Bound states of a waveguide link with two leads

· · ↑
· A B
C D ·
↓ · ·

The lettered columns are 1, 2 and 2 wide, and the rows, from the top, 2 and 1 high. Each arrow continues its row or column to infinity. With hard walls, bound the eigenvalues λₙ of −∇² below the continuum.

Bounds are rounded outwards (lower ones down, upper ones up). Gaps and binding energies come from the printed numbers.

The leads are 1 and 2 wide, so the continuum's edge is π²/4 = 2.467401. Cutting off the leads and separating these pieces, with Neumann conditions on all sides that aren't entirely wall, can only lower any level that lies below the edge:

piece | size | hard on | levels/π²
AB | 4×2 | left, right | (1/4)² + 0 = 1/16; too high: (1/2)² + 0 = 1/4
C | 1×1 | left, top | too high: (1/2)² + (1/2)² = 1/2
D | 2×1 | right, bottom | too high: (1/4)² + (1/2)² = 5/16

With one value below 1/4, at most one level lies there. Hard walls around AB give 5/16, too high to show binding.

Cut each lead off. A hard wall at the cut raises the levels. A Robin wall with the coefficient κ = √(t − ε), where t is that lead's threshold, can only lower any level that lies below the energy ε. With ε at the edge, finite elements (Lehmann–Goerisch from below, Ritz from above) bracket the count:

lead kept, in widths | Robin levels ≥ | hard levels ≤ | count | time
0 | 1.954, 3.215 | 2.519 | 0 to 1 | 0.2 s
1/2 | 2.123, 2.982 | 2.272, 3.441 | 1 | 0.2 s
3/2 | 2.174, 2.675 | 2.191, 3.011 | 1 | 0.2 s

Putting ε at the level gives the lower bound below, and trial tails that decay at the rate κ give the upper one. Binding is the edge minus the upper bound.

n | widest lead's κ | lower | upper | binding/edge | gap/binding
1 | 0.5338 | 2.18227 | 2.18232 | 11.6% | 0.018%

So exactly one level lies below the edge. The maps give the trial probabilities in percent (uncertified).

n = 1, with 18% in the leads:
 · 34 45
<1  3  ·